Borromean windows of AAABB and its parts, in soft-core wells

Particles move in the three-dimensional continuum at zero total momentum, with H = Σkᵢpᵢ² + gΣxᵢⱼ v(rᵢⱼ), p = −i∇ and v(r) = 2 exp(−(r/0.5)²) − exp(−r²). Here k = ħ²/2m is 1/2 for A and 1 for B, and x is 0.53 for AA, 1 for AB and 1.1 for BB. Like particles are bosons. For AAA, AAB, ABB, AAAB, AABB and AAABB, numbered as written, bound the critical g above which H has negative spectrum. Which can be bound while none of their parts is?

Bounds are rounded outwards (lower ones down, upper ones up), which can only narrow a proved window. The table's ratios come from the printed bounds, and are also rounded outwards.

Counting nodes at zero energy shows that p² + gv first binds at g₀ ∈ [4.1876, 4.1877]. So a pair binds at g₀(kᵢ + kⱼ)/x, which is in [7.901, 7.902] for AA, [6.281, 6.282] for AB and [7.613, 7.614] for BB.
If the kinetic energy T is at least Σaᵢⱼpᵢⱼ², with each pᵢⱼ conjugate to rᵢⱼ, then H ≥ 0 for g ≤ g₀ min(a/x). The naive shares (kᵢ + kⱼ)/(number of bodies − 1) drop each pair's overall motion, and Hall and Post's (kᵢ + kⱼ)(mᵢ + mⱼ)/Σm do not. Better still, take a simplex with squared edges Dᵢⱼ, put (Dⱼₗ − Dᵢₗ)/2Dᵢⱼ of each spectator's pₗ into pᵢⱼ, match T whenever pᵢ = −pⱼ and the rest vanish, and tune D until a is nearly proportional to x. Shares and their equations are exact rationals, used unrounded, and decimals of a/x are rounded down. In the other direction, a trial state has negative energy above g = ⟨T⟩/⟨−Σxv⟩.

AAA. For AA, the naive a/x = 0.9433 gives 3.950, and Hall and Post's 1.257 gives 5.263.

AAB. For AA and AB, the naive a/x = (0.9433, 3/4) gives 3.140, and Hall and Post's (1.509, 9/10) gives 3.768. Edges D₁₂ = 11 and D₁₃ = 12 give p₁₂ = (p₁ − p₂)/2 and p₁₃ = (p₁ − p₃)/2 + (1/24)p₂. Matching needs
a₁₂ + (121/288) a₁₃ = 1
(1/4) a₁₂ + (745/576) a₁₃ = 3/2
so T = (764/1369) p₁₂² + (1440/1369) (p₁₃² + p₂₃²). Now a/x ≥ (1.052, 1.051), and nothing binds up to 4.401.

ABB. For AB and BB, the naive a/x = (3/4, 10/11) gives 3.140, and Hall and Post's (9/8, 10/11) gives 3.806. Edges D₁₂ = 24 and D₂₃ = 30 give p₁₂ = (p₁ − p₂)/2 + (1/8)p₃ and p₂₃ = (p₂ − p₃)/2. Matching needs
(73/64) a₁₂ + (1/4) a₂₃ = 3/2
(25/32) a₁₂ + a₂₃ = 2
so T = (128/121) (p₁₂² + p₁₃²) + (142/121) p₂₃². Now a/x ≥ (1.057, 1.066), and nothing binds up to 4.426.

AAAB. For AA and AB, the naive a/x = (0.6289, 1/2) gives 2.093, and Hall and Post's (1.078, 9/14) gives 2.692. Edges D₁₂ = 13 and D₁₄ = 14 give p₁₂ = (p₁ − p₂)/2 and p₁₄ = (p₁ − p₄)/2 + (1/28)(p₂ + p₃). Matching needs
(3/2) a₁₂ + (169/392) a₁₄ = 1
(1/2) a₁₂ + (617/392) a₁₄ = 3/2
so T = (727/1682) (p₁₂² + p₁₃² + p₂₃²) + (686/841) (p₁₄² + p₂₄² + p₃₄²). Now a/x ≥ (0.8155, 0.8156), and nothing binds up to 3.414.

AABB. For AA, AB and BB, the naive a/x = (0.6289, 1/2, 20/33) gives 2.093, and Hall and Post's (1.257, 3/4, 20/33) gives 2.537. Edges D₁₂ = 48, D₁₃ = 56 and D₃₄ = 67 give p₁₂ = (p₁ − p₂)/2, p₁₃ = (p₁ − p₃)/2 + (1/14)p₂ + (11/112)p₄ and p₃₄ = (p₃ − p₄)/2. Matching needs
a₁₂ + (36/49) a₁₃ = 1
(1/4) a₁₂ + 1.4887 a₁₃ + (1/4) a₃₄ ≈ 1.5
1.4314 a₁₃ + a₃₄ ≈ 2
so T ≈ 0.4182 p₁₂² + 0.7919 (p₁₃² + p₁₄² + p₂₃² + p₂₄²) + 0.8665 p₃₄². Now a/x ≥ (0.7891, 0.7918, 0.7877), and nothing binds up to 3.298.

AAABB. For AA, AB and BB, the naive a/x = (0.4716, 3/8, 5/11) gives 1.570, and Hall and Post's (0.9433, 9/16, 5/11) gives 1.903. Edges D₁₂ = 43, D₁₄ = 49 and D₄₅ = 57 give p₁₂ = (p₁ − p₂)/2, p₁₄ = (p₁ − p₄)/2 + (3/49)(p₂ + p₃) + (4/49)p₅ and p₄₅ = (p₄ − p₅)/2. Matching needs
(3/2) a₁₂ + 0.7701 a₁₄ ≈ 1
(1/2) a₁₂ + 1.8058 a₁₄ + (1/4) a₄₅ ≈ 1.5
2.0298 a₁₄ + a₄₅ ≈ 2
so T ≈ 0.3381 (p₁₂² + p₁₃² + p₂₃²) + 0.64 (p₁₄² + p₁₅² + p₂₄² + p₂₅² + p₃₄² + p₃₅²) + 0.7009 p₄₅². Now a/x ≥ (0.6379, 16/25, 0.6372), and nothing binds up to 2.668.

Sums of correlated Gaussians (their number and time in brackets) give upper bounds. The last column is the critical g relative to the g at which one of the cluster's pairs first binds, so it is at most 1.
cluster | critical g ≥ | ≤, small basis | ≤, large basis | ratio
AAA | 5.263 | 6.303 (8, 0.3 s) | 6.278 (32, 3.0 s) | [0.666, 0.795]
AAB | 4.401 | 5.302 (8, 0.1 s) | 5.244 (32, 1.3 s) | [0.700, 0.835]
ABB | 4.426 | 5.344 (8, 0.2 s) | 5.287 (32, 0.9 s) | [0.704, 0.842]
AAAB | 3.414 | 4.358 (6, 0.3 s) | 4.311 (28, 4.4 s) | [0.543, 0.687]
AABB | 3.298 | 4.213 (10, 0.4 s) | 4.184 (48, 8.7 s) | [0.524, 0.667]
AAABB | 2.668 | 3.511 (6, 0.8 s) | 3.482 (28, 16 s) | [0.424, 0.555]
AAA is bound with no bound part for 6.278 < g ≤ 7.901. AAB is bound with no bound part for 5.244 < g ≤ 6.281. ABB is bound with no bound part for 5.287 < g ≤ 6.281. AAAB is bound with no bound part for 4.311 < g ≤ 4.401. AABB is bound with no bound part for 4.184 < g ≤ 4.401. AAABB has negative spectrum before any pair does, but AABB is only excluded up to 3.298, so which of them binds first is undecided.